A Jastrow factor for the transverse-field Ising model on a tree of seven sites

Each site has a spin ½ with Pauli matrices X, Y, Z, and a string is a product of these. Enclose the lowest eigenvalue E₀ of
  (a) H = −4Z₁Z₂ − 3Z₂Z₃ − 2Z₃Z₄ − 2Z₃Z₅ − 2Z₅Z₆ − 4Z₆Z₇ − X₁ − 2X₂ − 3X₃ − X₄ − 2X₅ − 3X₆ − 2X₇
  (b) H = Z₁Z₂ + Z₂Z₃ + Z₃Z₄ + Z₃Z₅ + Z₅Z₆ + 2Z₆Z₇ − 3X₁ − X₂ − 3X₃ − 2X₄ − X₅ − 3X₆ − 2X₇

Bounds are rounded outwards (lower ones down, upper ones up). Percentages come from the rounded numbers as printed.

(a) Call a bond broken if its ZZ term is positive, and let ψ be the product of a factor x for each broken bond. No off-diagonal element of H is positive, so the least value of Hψ/ψ is a lower bound (Barta). Flipping a spin multiplies ψ by x for each of its bonds that breaks, and by 1/x for each that heals. Divide the size of each ZZ coupling into shares for its first and second site. Then Hψ/ψ is a sum over sites of a field term, the coefficient of X times those factors, and a bond term, the shares of the broken bonds minus those of the others. Each site can be minimized separately. Take
bond | x | shares of its two sites
1–2 | 2/5 | 5/4, 11/4
2–3 | 3/4 | 1/2, 5/2
3–4 | 3/5 | 3/2, 1/2
3–5 | 2/3 | 3/4, 5/4
5–6 | 2/3 | 1/2, 3/2
6–7 | 1/2 | 5/2, 3/2
Each line names a site's bonds, and gives its field term plus its bond term for every pattern, in binary order with 1 for broken (00, 01, 10, 11 for two bonds):
  site 1 (1–2), x = (2/5), shares (5/4): −2/5 − 5/4, −5/2 + 5/4; least −33/20
  site 2 (1–2, 2–3), x = (2/5, 3/4), shares (11/4, 1/2): −3/5 − 13/4, −16/15 − 9/4, −15/4 + 9/4, −20/3 + 13/4; least −77/20
  site 3 (2–3, 3–4, 3–5), x = (3/4, 3/5, 2/3), shares (5/2, 3/2, 3/4): −9/10 − 19/4, −81/40 − 13/4, −5/2 − 7/4, −45/8 − 1/4, −8/5 + 1/4, −18/5 + 7/4, −40/9 + 13/4, −10 + 19/4; least −47/8
  site 4 (3–4), x = (3/5), shares (1/2): −3/5 − 1/2, −5/3 + 1/2; least −7/6
  site 5 (3–5, 5–6), x = (2/3, 2/3), shares (5/4, 1/2): −8/9 − 7/4, −2 − 3/4, −2 + 3/4, −9/2 + 7/4; least −11/4
  site 6 (5–6, 6–7), x = (2/3, 1/2), shares (3/2, 5/2): −1 − 4, −4 + 1, −9/4 − 1, −9 + 4; least −5
  site 7 (6–7), x = (1/2), shares (3/2): −1 − 3/2, −4 + 3/2; least −5/2
So E₀ ≥ −33/20 − 77/20 − 47/8 − 7/6 − 11/4 − 5 − 5/2 = −547/24 ≥ −22.7917.

For an upper bound, take these blocks side by side (unnormalized, with Z = 1 on ↑):
  |↑↑⟩ + |↑↓⟩ + |↓↑⟩ + 7|↓↓⟩ on sites 1 and 2, with ⟨X₁⟩ = ⟨X₂⟩ = 4/13, ⟨Z₂⟩ = −12/13, ⟨Z₁Z₂⟩ = 12/13
  |↑↑⟩ + 2|↑↓⟩ + 2|↓↑⟩ + 7|↓↓⟩ on sites 3 and 4, with ⟨X₃⟩ = ⟨X₄⟩ = 16/29, ⟨Z₃⟩ = −24/29, ⟨Z₃Z₄⟩ = 21/29
  |↑⟩ + 3|↓⟩ on site 5, with ⟨X₅⟩ = 3/5, ⟨Z₅⟩ = −4/5
  |↑↑⟩ + |↑↓⟩ + |↓↑⟩ + 3|↓↓⟩ on sites 6 and 7, with ⟨X₆⟩ = ⟨X₇⟩ = ⟨Z₆Z₇⟩ = 2/3, ⟨Z₆⟩ = −2/3
A term's mean is the product of its parts' means in the blocks. This gives ⟨H⟩ = −4·(12/13) − 3·(−12/13)·(−24/29) − 2·(21/29) − 2·(−24/29)·(−4/5) − 2·(−4/5)·(−2/3) − 4·(2/3) − 4/13 − 2·(4/13) − 3·(16/29) − 16/29 − 2·(3/5) − 3·(2/3) − 2·(2/3) ≤ −20.1531.

Hence −22.7917 ≤ E₀ ≤ −20.1531, a gap of 13% of the trial energy's depth below the spectrum's mean (at 0). Numerically (uncertified) E₀ ≈ −20.4808, so the lower bound has 88% of the slack.

(b) Take
bond | x | shares of its two sites
1–2 | 3/4 | 3/4, 1/4
2–3 | 4/5 | 1/4, 3/4
3–4 | 4/5 | 1/2, 1/2
3–5 | 4/5 | 3/4, 1/4
5–6 | 4/5 | 0, 1
6–7 | 2/3 | 1, 1
The site terms are
  site 1 (1–2), x = (3/4), shares (3/4): −9/4 − 3/4, −4 + 3/4; least −13/4
  site 2 (1–2, 2–3), x = (3/4, 4/5), shares (1/4, 1/4): −3/5 − 1/2, −15/16, −16/15, −5/3 + 1/2; least −7/6
  site 3 (2–3, 3–4, 3–5), x = (4/5, 4/5, 4/5), shares (3/4, 1/2, 3/4): −192/125 − 2, −12/5 − 1/2, −12/5 − 1, −15/4 + 1/2, −12/5 − 1/2, −15/4 + 1, −15/4 + 1/2, −375/64 + 2; least −247/64
  site 4 (3–4), x = (4/5), shares (1/2): −8/5 − 1/2, −5/2 + 1/2; least −21/10
  site 5 (3–5, 5–6), x = (4/5, 4/5), shares (1/4, 0): −16/25 − 1/4, −1 − 1/4, −1 + 1/4, −25/16 + 1/4; least −21/16
  site 6 (5–6, 6–7), x = (4/5, 2/3), shares (1, 1): −8/5 − 2, −18/5, −5/2, −45/8 + 2; least −29/8
  site 7 (6–7), x = (2/3), shares (1): −4/3 − 1, −3 + 1; least −7/3
So E₀ ≥ −13/4 − 7/6 − 247/64 − 21/10 − 21/16 − 29/8 − 7/3 = −5647/320 ≥ −17.6469.

For an upper bound, start from the state with X₁ = X₂ = X₃ = X₄ = X₅ = X₆ = X₇ = 1. With c = cos θ and s = sin θ, U = exp(iθG/2) has U†PU = cP + i·sPG if P anticommutes with G. Apply U in turn for
  G = Y₆Z₇, c₁ = 12/13, s₁ = −5/13
  G = Y₅Z₆, c₂ = 24/25, s₂ = −7/25
  G = Y₃Z₅, c₃ = 24/25, s₃ = −7/25
  G = Y₂Z₃, c₄ = 24/25, s₄ = −7/25
Only products of the fixed strings have nonzero means in the starting state, so ⟨Z₁Z₂⟩ = ⟨Z₃Z₄⟩ = 0, ⟨Z₂Z₃⟩ = s₄ = −7/25, ⟨Z₃Z₅⟩ = s₃ = −7/25, ⟨Z₅Z₆⟩ = s₂ = −7/25, ⟨Z₆Z₇⟩ = s₁ = −5/13, ⟨X₁⟩ = ⟨X₄⟩ = 1, ⟨X₂⟩ = c₄ = 24/25, ⟨X₃⟩ = c₃c₄ = 576/625, ⟨X₅⟩ = c₂c₃ = 576/625, ⟨X₆⟩ = c₁c₂ = 288/325, ⟨X₇⟩ = c₁ = 12/13. This gives ⟨H⟩ = −7/25 − 7/25 − 7/25 + 2·(−5/13) − 3 − 24/25 − 3·(576/625) − 2 − 576/625 − 3·(288/325) − 2·(12/13) ≤ −15.7602.

Hence −17.6469 ≤ E₀ ≤ −15.7602, a gap of 12% of the trial energy's depth below the spectrum's mean (at 0). Numerically E₀ ≈ −16.0224, so the lower bound has 86% of the slack.